Ising model on the 1/5-depleted square lattice, with J₁, J₁′, J₂, J₂′, J₃ and J₃′

The infinite 1/5-depleted square lattice consists of the integer points (x, y) with x + 2y not divisible by 5, with metric R² = x² + y². Each site has a spin σ = ±1, and H = Σ J σᵢσⱼ, counting each pair once, with couplings labelled by symmetry class.

class | R² | example | pairs per site
1 | 1 | (1,0) to (2,0) | 1
1′ | 1 | (0,1) to (1,1) | 1/2
2 | 2 | (1,0) to (0,1), ends share no class-1 neighbours | 1
2′ | 2 | (1,0) to (2,1), ends share 2 class-1 neighbours | 1/2
3 | 4 | (1,0) to (3,0), a site at its midpoint | 1
3′ | 4 | (−1,0) to (1,0), no site at its midpoint | 1/2

Bound the ground-state energy per site, E₀, for (J₁, J₁′, J₂, J₂′, J₃, J₃′) = (20, −22, −11, 10, 7, 5), (8, 2, 3, 7, −3, 8), (−12, −8, 3, 9, 8, 6), (20, 18, −15, 17, 13, 20) and (−3, 1, −1, 1, 1, −1).

With spatial averages C = ⟨σᵢσⱼ⟩, the energy per site is E = J₁C₁ + (1/2)J₁′C₁′ + J₂C₂ + (1/2)J₂′C₂′ + J₃C₃ + (1/2)J₃′C₃′. An inequality that holds in every state of a small cluster can be averaged over all the cluster's symmetry images. That makes it a linear constraint on these moments in any configuration, periodic or not. Below, a, b, c, … are the values on a cluster's sites, in order, and brackets give the classes of their pairs. Each step adds a constraint that the last optimum violates, and minimizes E again. The steps were picked from a wider search, with the final certificate known.

For (20, −22, −11, 10, 7, 5), E = 20C₁ − 11C₁′ − 11C₂ + 5C₂′ + 7C₃ + (5/2)C₃′. Term by term, E ≥ −113/2 at the moments (C₁, C₁′, C₂, C₂′, C₃, C₃′) = (−1, 1, 1, −1, −1, −1).
On the right triangle a (1,0), b (0,1), c (1,1) [ac in class 1; bc in 1′; ab in 2], ⟨(a−b+c)²⟩ = 3 + 2C₁ − 2C₁′ − 2C₂ ≥ 1, as the sum is odd, so L₁ = 1 + C₁ − C₁′ − C₂ ≥ 0. It was −2 at the last optimum; now linear programming gives E ≥ −69/2 at (−1, 1, −1, −1, −1, −1).
On the right triangle a (1,0), b (2,0), c (1,1) [ab, ac in 1; bc in 2′], (a+b+c)² ≥ 1 gives L₂ = 1 + 2C₁ + C₂′ ≥ 0. It was −2; now E ≥ −51/2 at (0, 1, 0, −1, −1, −1).
On (1,0), (0,1), (2,1) [ab in 2; ac in 2′; bc in 3], (a+b+c)² ≥ 1 gives L₃ = 1 + C₂ + C₂′ + C₃ ≥ 0. It was −1, but (0, 0, 1, −1, −1, −1) still reaches −51/2.
On (−1,0), (1,0), (0,1) [ac, bc in 2; ab in 3′], (a+b−c)² ≥ 1 gives L₄ = 1 − 2C₂ + C₃′ ≥ 0. It was −2; now E ≥ −25 at (−1/2, 1/2, 0, 0, −1, −1).
On the rectangle a (−1,1), b (−1,0), c (1,0), d (1,1) [cd in 1; ab in 1′; da in 3; bc in 3′], one of a = b, b ≠ c, c ≠ d, d ≠ a must fail. Their failure rates obey (1 − C₁′)/2 + (1 + C₃′)/2 + (1 + C₁)/2 + (1 + C₃)/2 ≥ 1, or L₅ = 2 + C₁ − C₁′ + C₃ + C₃′ ≥ 0. It was −1; now E ≥ −47/2 at (−1/3, 1/3, 1/3, −1/3, −1, −1/3).
On a (0,−1), b (−1,0), c (1,0), d (−1,1), e (0,1), f (1,1), add these lines, whose means follow the arrows:
  cf + de → 2C₁
  −2bd → −2C₁′
  −(ab + ac + be + ce) → −4C₂
  2df → 2C₃
  ae + bc → 2C₃′
  ad − bf → 0, in a further class 4, with R² = 5
Over 2⁶ states the least sum is −4, so L₆ = 2 + C₁ − C₁′ − 2C₂ + C₃ + C₃′ ≥ 0. It was −2/3; now E ≥ −45/2 at (−1/2, 1/2, 0, 0, −1, 0).
The certificate is E + 45/2 = (17/2)L₁ + (9/2)L₂ + (1/2)L₃ + L₅ + (3/2)L₆ + 4(1 + C₃), in which no term is negative. From above, a search of periodic cells suggests σ = −1 only where 2x − y ≡ 1, 2, 7, 8, 13, 14, 16, 19 mod 20 (16-site cell). Per cell 12 of 16, 2 of 8, 8 of 16, 4 of 8, 16 of 16 and 4 of 8 pairs are antiparallel, which matches the optimum, so E₀ = −45/2.
Relative to the ordering energy (a uniformly random configuration’s energy minus this one’s), 45/2, the gap went 151%, 53%, 13%, 13%, 11%, 4.4%, 0, and dropping one constraint reopens it to 36% (L₁), 31% (L₂), 2.2% (L₃), 8.9% (L₅) or 4.4% (L₆). For general couplings the multipliers are (−J₁′ − J₃′)/2 on L₁, (2J₁ + J₁′)/4 on L₂, (2J₂′ − 2J₁ − J₁′)/4 on L₃, (2J₁ − J₁′ + 4J₂ − 2J₂′ + 2J₃′)/8 on L₅, (J₁′ + 2J₂′ + 2J₃′ − 2J₁ − 4J₂)/8 on L₆ and (2J₁ + J₁′ − 2J₂′ + 4J₃ − 2J₃′)/4 on (1 + C₃). Varying J₁′ alone, the proof holds for −34 ≤ J₁′ ≤ −20. Below −34 the structure is beaten by σ = −1 only where 2x − y ≡ 2, 3 mod 5 (4-site cell), with moments (−1, 1, −1, 1, −1, 1).

For (8, 2, 3, 7, −3, 8), E = 8C₁ + C₁′ + 3C₂ + (7/2)C₂′ − 3C₃ + 4C₃′. With L₁ to L₆, E ≥ −31/2 at (−1, −1, −1, 1, 1, −1).
On the sites of L₄, (a+b+c)² ≥ 1 gives L₇ = 1 + 2C₂ + C₃′ ≥ 0. It was −2; now E ≥ −25/2 at (−1, −1, 0, 1, 1, −1).
On the sites of L₁, (a+b+c)² ≥ 1 gives L₈ = 1 + C₁ + C₁′ + C₂ ≥ 0. It was −1; now E ≥ −23/2 at (−1, 0, 0, 1, 1, −1).
On (1,0), (2,0), (3,0) [ab in 1; bc in 1′; ac in 3], (a+b−c)² ≥ 1 gives L₉ = 1 + C₁ − C₁′ − C₃ ≥ 0. It was −1, but (−1/2, −1/2, 0, 0, 1, −1) still reaches −23/2.
On the rectangle a (−1,1), b (1,1), c (1,0), d (−1,0) [bc in 1; da in 1′; ab in 3; cd in 3′], one of a = b, b ≠ c, c ≠ d, d ≠ a must fail. Their failure rates obey (1 − C₃)/2 + (1 + C₁)/2 + (1 + C₃′)/2 + (1 + C₁′)/2 ≥ 1, or L₁₀ = 2 + C₁ + C₁′ − C₃ + C₃′ ≥ 0. It was −1; now E ≥ −21/2 at (0, 0, 0, −1, 1, −1).
On the sites of L₃, (a−b+c)² ≥ 1 gives L₁₁ = 1 − C₂ + C₂′ − C₃ ≥ 0. It was −1; now E ≥ −59/6 at (−1/3, 0, 0, −1/3, 2/3, −1).
On a (1,0), b (2,0), c (0,1), d (1,1), e (2,1), f (0,2), g (2,2), add:
  ab + ad + be + cf + de → 5C₁
  −cd → −C₁′
  −ac → −C₂
  ae + bd → 2C₂′
  −(bg + ce) → −2C₃
  fg → C₃′
Over 2⁷ states the least sum is −4, so L₁₂ = 4 + 5C₁ − C₁′ − C₂ + 2C₂′ − 2C₃ + C₃′ ≥ 0. It was −2/3; now E ≥ −19/2 at (−1/3, −1/3, −1/3, −1/3, 1, −1/3).
The certificate is E + 19/2 = 2L₂ + 2L₇ + (3/2)L₁₀ + (1/2)L₁₁ + (1/2)L₁₂. Take σ = −1 only where 8x + y ≡ 1, 2, 3, 4, 7, 9, 13, 14, 17, 19, 26, 28, 31, 32, 36, 38 mod 40 (32-site cell). Per cell 20 of 32, 10 of 16, 16 of 32, 12 of 16, 8 of 32 and 16 of 16 pairs are antiparallel, and the moments are (−1/4, −1/4, 0, −1/2, 1/2, −1), so E₀ = −19/2.
Relative to the ordering energy, 19/2, the gap went 63%, 32%, 21%, 21%, 11%, 3.5%, 0, and dropping one constraint reopens it to 14% (L₂), 42% (L₇), 11% (L₁₀), 4.2% (L₁₁) or 3.5% (L₁₂). The simpler choice of σ = −1 only where 2x − y ≡ 2, 4 mod 5 (4-site cell) has moments (0, −1, 0, −1, 0, −1), so the certificate's nonzero term is L₁₂ = 2, and it lies (1/2)·2 = 1 above the lower bound.

For (−12, −8, 3, 9, 8, 6), E = −12C₁ − 4C₁′ + 3C₂ + (9/2)C₂′ + 8C₃ + 3C₃′. With L₁ to L₁₂, E ≥ −27 at (1, 1, 0, 0, −1, −1).
On the sites of L₂, (b+c−a)² ≥ 1 gives L₁₃ = 1 − 2C₁ + C₂′ ≥ 0. It was −1; now E ≥ −45/2 at (1, 1, 0, 1, −1, −1).
On the sites of L₉, (a−b+c)² ≥ 1 gives L₁₄ = 1 − C₁ − C₁′ + C₃ ≥ 0. It was −2; now E ≥ −15 at (1/2, −1/2, 0, 0, −1, −1).
On the rectangle a (1,0), b (1,1), c (−1,1), d (−1,0) [ab in 1; cd in 1′; bc in 3; da in 3′], one of a = b, b ≠ c, c ≠ d, d ≠ a must fail. Their failure rates obey (1 − C₁)/2 + (1 + C₃)/2 + (1 + C₁′)/2 + (1 + C₃′)/2 ≥ 1, or L₁₅ = 2 − C₁ + C₁′ + C₃ + C₃′ ≥ 0. It was −1; now E ≥ −83/6 at (1/3, 0, 0, −1/3, −2/3, −1).
On the sites of L₁₂, add:
  −(ab + ad + be + cf + de) → −5C₁
  −cd → −C₁′
  ac → C₂
  ae + bd → 2C₂′
  bg + ce → 2C₃
  fg → C₃′
Over 2⁷ states the least sum is −4, so L₁₆ = 4 − 5C₁ − C₁′ + C₂ + 2C₂′ + 2C₃ + C₃′ ≥ 0. It was −2/3; now E ≥ −127/10 at (1/5, 0, 0, −1/5, −4/5, −1).
The certificate is E + 127/10 = (11/10)L₃ + (1/10)L₇ + (29/10)L₁₄ + (3/5)L₁₅ + (17/10)L₁₆ + (3/5)(1 + C₃′). Take σ = −1 only where 2x − 11y ≡ 1, 2, 4, 7, 9, 11, 12, 17, 19, 22, 27, 28, 33, 36, 38, 43, 44, 46, 48, 51, 53, 54, 56, 59 mod 60 (48-site cell). Per cell 20 of 48, 10 of 24, 24 of 48, 16 of 24, 40 of 48 and 24 of 24 pairs are antiparallel, and the moments are (1/6, 1/6, 0, −1/3, −2/3, −1), so −127/10 ≤ E₀ ≤ −25/2. The gap, (3/5)·(1/3) = 1/5, comes from L₁₅ = 1/3. The search did not close it.
Relative to the ordering energy, 25/2, the gap went 116%, 80%, 20%, 11%, 1.6%, and dropping one constraint widens it to 6.2% (L₃), 3.2% (L₇), 21% (L₁₄), 4.0% (L₁₅) or 11% (L₁₆). The simpler choice of σ = −1 only where 4x + 3y ≡ 1, 2, 3, 4, 6, 8, 17, 19 mod 20 (16-site cell) has moments (1/2, −1/2, 0, 0, −1, 0), so the certificate's nonzero terms are L₇ = 1 and 1 + C₃′ = 1, and it lies (1/10)·1 + (3/5)·1 = 7/10 above the lower bound.

For (20, 18, −15, 17, 13, 20), E = 20C₁ + 9C₁′ − 15C₂ + (17/2)C₂′ + 13C₃ + 10C₃′. With L₁ to L₁₆, E ≥ −239/6 at (−1/3, −1, 1/3, −1/3, −1, −1/3).
On the sites of L₉, (a+b+c)² ≥ 1 gives L₁₇ = 1 + C₁ + C₁′ + C₃ ≥ 0. It was −4/3; now E ≥ −169/6 at (−1/3, 0, 0, −1/3, −2/3, −1).
On the sites of L₁₂, add:
  ab + ad + be + cf + de → 5C₁
  cd → C₁′
  ac → C₂
  ae + bd → 2C₂′
  bg + ce → 2C₃
  fg → C₃′
Over 2⁷ states the least sum is −4, so L₁₈ = 4 + 5C₁ + C₁′ + C₂ + 2C₂′ + 2C₃ + C₃′ ≥ 0. It was −2/3; now E ≥ −111/4 at (−1/4, 0, 1/4, −1/2, −3/4, −1/2).
On a (0,−1), b (1,−1), c (−1,0), d (1,0), e (2,0), f (0,1), g (1,1), k (2,1), add:
  2ab + de + dg + ek + gk → 6C₁
  be − (ac + ad + cf + df) → −3C₂
  dk + eg → 2C₂′
  2bg + fk → 3C₃
  af + cd → 2C₃′
  ag − bc → 0, in a further class 4′, with R² = 5
Over 2⁸ states the least sum is −6, so L₁₉ = 6 + 6C₁ − 3C₂ + 2C₂′ + 3C₃ + 2C₃′ ≥ 0. It was −1/2; now E ≥ −277/10 at (−1/5, −1/5, 1/5, −3/5, −3/5, −3/5).
The certificate is E + 277/10 = 4L₂ + (31/10)L₃ + (46/5)L₄ + (42/5)L₁₇ + (3/5)L₁₈ + (1/10)L₁₉. Take σ = −1 only at (0,−2), (0,−1), (3,−1), (−2,0), (−1,0), (1,0), (2,0), (−3,1), (0,1), (4,1), (−3,2), (0,2), (3,2), (4,2), (−2,3), (1,3), (2,3), (−1,4), (1,4), (1,6), with periods (5,5), (5,−5) (40-site cell). Per cell 24 of 40, 12 of 20, 16 of 40, 16 of 20, 32 of 40 and 16 of 20 pairs are antiparallel, which matches the optimum, so E₀ = −277/10.
Relative to the ordering energy, 277/10, the gap went 44%, 1.7%, 0.18%, 0, and dropping one constraint reopens it to 5.8% (L₂), 5.6% (L₃), 28% (L₄), 28% (L₁₇), 1.1% (L₁₈) or 0.18% (L₁₉). For general couplings the multipliers are (J₁′ − 2J₂ + 2J₂′ − 2J₃ − 2J₃′)/4 on L₂, (J₁′ + 8J₂′ + 6J₃ − 8J₁ − 2J₂ − 2J₃′)/20 on L₃, (7J₁′ + 6J₂′ + 6J₃′ − 6J₁ − 4J₂ − 8J₃)/20 on L₄, (9J₁′ + 2J₂′ + 4J₃ − 2J₁ − 8J₂ − 8J₃′)/20 on L₁₇, (2J₁ + J₁′ + 8J₂ − 2J₂′ − 4J₃ + 8J₃′)/20 on L₁₈ and (J₁ − 2J₁′ − J₂ − J₂′ + 3J₃ − J₃′)/10 on L₁₉. Varying J₃ alone, the proof holds for 38/3 ≤ J₃ ≤ 16. Below 38/3 the structure is beaten by σ = −1 only where 2x − y ≡ 2, 4 mod 5 (4-site cell), with moments (0, −1, 0, −1, 0, −1). Above 16 it is beaten by σ = −1 only where 2x − y ≡ 1, 2, 8, 9 mod 10 (8-site cell), with moments (0, 0, 1, −1, −1, 1).

For (−3, 1, −1, 1, 1, −1), E = −3C₁ + (1/2)C₁′ − C₂ + (1/2)C₂′ + C₃ − (1/2)C₃′. With L₁ to L₁₉, E ≥ −11/2 at (1, −1, 1, 1, −1, 1).
On the sites of L₃, (b+c−a)² ≥ 1 gives L₂₀ = 1 − C₂ − C₂′ + C₃ ≥ 0. It was −2; now E ≥ −7/2 at (1, −1, 1, 1, 1, 1).
The certificate is E + 7/2 = (3/2)L₁₃ + L₂₀ + (1/2)(1 + C₁′) + (1/2)(1 − C₃′). Take σ = −1 only where 3x + y ≡ 1, 2, 8, 9 mod 10 (8-site cell). Per cell 0 of 8, 4 of 4, 8 of 8, 0 of 4, 8 of 8 and 0 of 4 pairs are antiparallel, and the moments are (1, −1, −1, 1, −1, 1), so E₀ = −7/2.
Relative to the ordering energy, 7/2, the gap went 57%, 0, and dropping one constraint reopens it to 64% (L₁₃) or 57% (L₂₀). The simpler choice of σ = +1 everywhere has moments (1, 1, 1, 1, 1, 1), so the certificate's nonzero term is 1 + C₁′ = 2, and it lies (1/2)·2 = 1 above the lower bound.

The searches whose results were kept took 0.7 s.